Model of an ion on sidebands of two modes with a Stark term: lowest level of a sector

A doublet (σz = ±1, σ₊ = σ₋† = |↑⟩⟨↓|) couples to untruncated oscillators a and b. In units of a's quantum,
H = a†a + b†b + σz + 0.5σz a†a + 0.4(a²σ₊ + a†²σ₋) + 0.6(b†σ₊ + bσ₋).
Enclose the lowest energy E among the states that H connects to |0,0,↓⟩ (no quanta in a, none in b).

Bounds are rounded outwards (lower ones down, upper ones up). Gaps, misses and percentage errors come from the printed numbers.

a²σ₊ annihilates |0,0,↓⟩, and b†σ₊ and a†²σ₋ alternately generate |0,0,↓⟩, |0,1,↑⟩, |2,1,↓⟩, |2,2,↑⟩, |4,2,↓⟩, …. In this chain d(n) = ⟨n|H|n⟩ and β(n) = ⟨n−1|H|n⟩², counting sites from 0.
|2j,j,↓⟩: d(2j) = 2j + j − 1 − 0.5(2j) = 2j − 1, β(2j) = 0.16(2j)(2j−1).
|2j,j+1,↑⟩: d(2j+1) = 2j + (j+1) + 1 + 0.5(2j) = 4j + 2, β(2j+1) = 0.36(j+1).
Thus d = −1, 2, 1, 6, 3, 10, 5, 14, … and β = 0, 0.36, 0.32, 0.72, 1.92, 1.08, 4.8, 1.44, ….

For any weight q > 0, a link can lower the energy by at most qψ(n)² + (β/q)ψ(n−1)², by a completed square. So H ≥ diag R, with R(n) = d(n) − q(n) − β(n+1)/q(n+1) and q(0) = 0. The weights q(2j) = 2j and q(2j+1) = 2.5(j+1) give
R(2j) = 2j − 1 − 2j − 0.144 = −1.144,
R(2j+1) = 4j + 2 − 2.5(j+1) − 0.16(2j+1) = 1.18j − 0.66.
So R = −1.144, −0.66, −1.144, 0.52, −1.144, … and E ≥ R(0) = −1.144.

Now keep sites 0 to 3 exact. For the tail, q(2j) = 0.8(2j) and q(2j+1) = 3.2(j+1) give
R(2j) = 2j − 1 − 0.8(2j) − 0.1125 = 0.4j − 1.1125,
R(2j+1) = 4j + 2 − 3.2(j+1) − 0.2(2j+1) = 0.4j − 1.4.
Beyond site 3, R(n) ≥ R(5) = −0.6 ≥ x = −1.1217, so there the pivots of H − x, eliminated inwards by p(n) = d(n) − x − β(n+1)/p(n+1), are at least q(n). From q(4) = 3.2, rounding down:
p(3): 7.1217 − 1.92/3.2 → 6.5217
p(2): 2.1217 − 0.72/6.5217 → 2.0112
p(1): 3.1217 − 0.32/2.0112 → 2.9625
p(0): 0.1217 − 0.36/2.9625 → 0.0001
All are positive, so E ≥ −1.1217. The state ψ = (100, −20, 6, −1) has Σψ² = 10437 and Σdψ² = −10000 + 800 + 36 + 6 = −9158, and the links subtract 2(2000√0.36 + 120√0.32 + 6√0.72) ≥ 2545.9, so ⟨H⟩ ≤ (−9158 − 2545.9)/10437 ≤ −1.1213.

The coupling lowers the level by S = d(0) − E ≈ 0.122. Each row is a separate certificate, whose pivots keep more digits than the worked ones.
last site kept | lower (pivots) | upper (chain cut there) | gap/S | time
1 | −1.1232 | −1.1155 | 0.063 | 3 ms
2 | −1.12153 | −1.12119 | 0.0028 | 3 ms
3 | −1.121523 | −1.121494 | 2.4e-4 | 3 ms
4 | −1.12151654 | −1.12151587 | 5.5e-6 | 3 ms
5 | −1.121516504 | −1.121516445 | 4.8e-7 | 4 ms

The bound −1.144 misses by 18% of S, of which 85% is ⟨R⟩ − R(0) and 15% the dropped squares. Uncertified, ⟨a†a⟩ ≈ 0.00633, ⟨b†b⟩ ≈ 0.0425 and ⟨σz⟩ ≈ −0.921.

Second-order perturbation theory about site 0 gives −1 − 0.36/3 ≈ −1.1200, which is too high by 1.2% of S. Fourth order adds (0.36/3²)(0.36/3 − 0.32/2) ≈ −0.0016, and the sum, −1.1216, is too low by 0.068% of S.

With the couplings scaled by λ, new round weights, and the miss and S taken from each row's upper bound:
λ | bound from the least R | E | its miss/S
0.25 | −1.00900 | [−1.00751, −1.00750] | 20%
0.5 | −1.03600 | [−1.03010, −1.03009] | 20%
1.5 | −1.3240 | [−1.2774, −1.2773] | 17%
2 | −1.5760 | [−1.5036, −1.5035] | 14%
3 | −4.24 | [−2.59, −2.58] | 105%